Lowest level of a hexomino with free and attractive walls

· A ·
B C D
E F ·

In the union of these 6 unit squares, a particle has the energy ∫|∇ψ|² + ∮αψ², so that ∂ψ/∂n + αψ = 0 on the boundary. Here α = −2 along the left of A and the bottom of D; and α = 0 (free, or Neumann) on every other wall. Bound the lowest eigenvalue λ, in the continuum. How does λ respond to a change of one wall?

Bounds are rounded outwards (lower ones down, upper ones up). Gaps come from the printed bounds.

A constant ψ gives λ ≤ (−2×2)/6 = −2/3. Along a straight run of squares, the energy per unit probability is at least the lowest level of an interval with the same length and end coefficients.

direction | runs | length | α at the ends | level ≥
along x | A | 1 | −2, 0 | −4.27
along x | BCD | 3 | 0, 0 | 0
along x | EF | 2 | 0, 0 | 0
along y | ACF | 3 | 0, 0 | 0
along y | BE | 2 | 0, 0 | 0
along y | D | 1 | −2, 0 | −4.27

No square's two runs are cheaper than A's, so slicing gives λ ≥ −4.27.

From above, try a piecewise bilinear ψ with these corner values:

 · 16  3  ·
 1  5  4  3
 1  1  5 16
 0  1  1  ·

Summed over A to F, ∫|∇ψ|² = (588 + 64 + 52 + 588 + 4 + 64)/6 = 680/3 and ∫ψ² = (2022 + 172 + 526 + 2022 + 22 + 172)/36 = 1234/9. The integral of ψ² is 722/3 where α = −2. So λ ≤ −1146/617 ≤ −1.857.

Hersch's method gives each shared edge its own number p, and adds p∫ψ² over that edge to the energy on one side and −p∫ψ² on the other, which changes nothing in total. Each square then separates into intervals with these Robin coefficients at their ends (α at walls), and λ is at least the lowest square's level. The table gives each interval's two coefficients and its ground state, with rounded constants and coordinates measured within the square, and adds up the exact levels, each rounded down.

square | x ends: ground state | y ends: ground state | level ≥
A | (−2, 0): cosh(2.07(1−x)) | (1.3, 0): cos(0.943(1−y)) | −4.27 + 0.88 = −3.39
B | (0, −1.9): cosh(1.97x) | (1.1, 0): cos(0.890(1−y)) | −3.90 + 0.79 = −3.11
C | (1.9, −1.3): sinh(1.26x + 0.80) | (1.9, −1.3): sinh(1.26y + 0.80) | −1.59 − 1.59 = −3.18
D | (1.3, 0): cos(0.943(1−x)) | (−2, 0): cosh(2.07(1−y)) | 0.88 − 4.27 = −3.39
E | (0, −1.1): cosh(1.28x) | (0, −1.1): cosh(1.28y) | −1.65 − 1.65 = −3.30
F | (1.1, 0): cos(0.890(1−x)) | (0, −1.9): cosh(1.97y) | 0.79 − 3.90 = −3.11

Hence λ ≥ −3.39, set by A and D. Subdividing tightens this. Each row below uses the optimal p on its grid for the lower bound, and Rayleigh–Ritz with piecewise biquadratic functions for the upper one. Graded parts grow as 1:3:5:… from both ends.

parts per side | numbers p | functions | lower | upper | gap/(−upper) | time
1 | 6 | 37 | −3.36 | −2.84 | 18% | 6 ms
2 equal | 36 | 121 | −3.11 | −2.93 | 6.1% | 10 ms
4 graded | 168 | 433 | −3.015 | −2.968 | 1.6% | 20 ms
8 graded | 720 | 1633 | −2.986 | −2.974 | 0.40% | 0.2 s
16 graded | 2976 | 6337 | −2.9779 | −2.9748 | 0.10% | 0.3 s

With a single wall changed, the same two methods give these enclosures of λ, for seven of the ten walls.

wall | α | lower | upper
bottom of D | −2 → 0 | −2.831 | −2.826
left of A | −2 → 0 | −2.831 | −2.826
right of A | 0 → ∞ | −2.804 | −2.789
top of B | 0 → ∞ | −2.891 | −2.874
left of BE | 0 → ∞ | −2.975 | −2.969
right of D | 0 → ∞ | −2.834 | −2.829
bottom of EF | 0 → ∞ | −2.975 | −2.969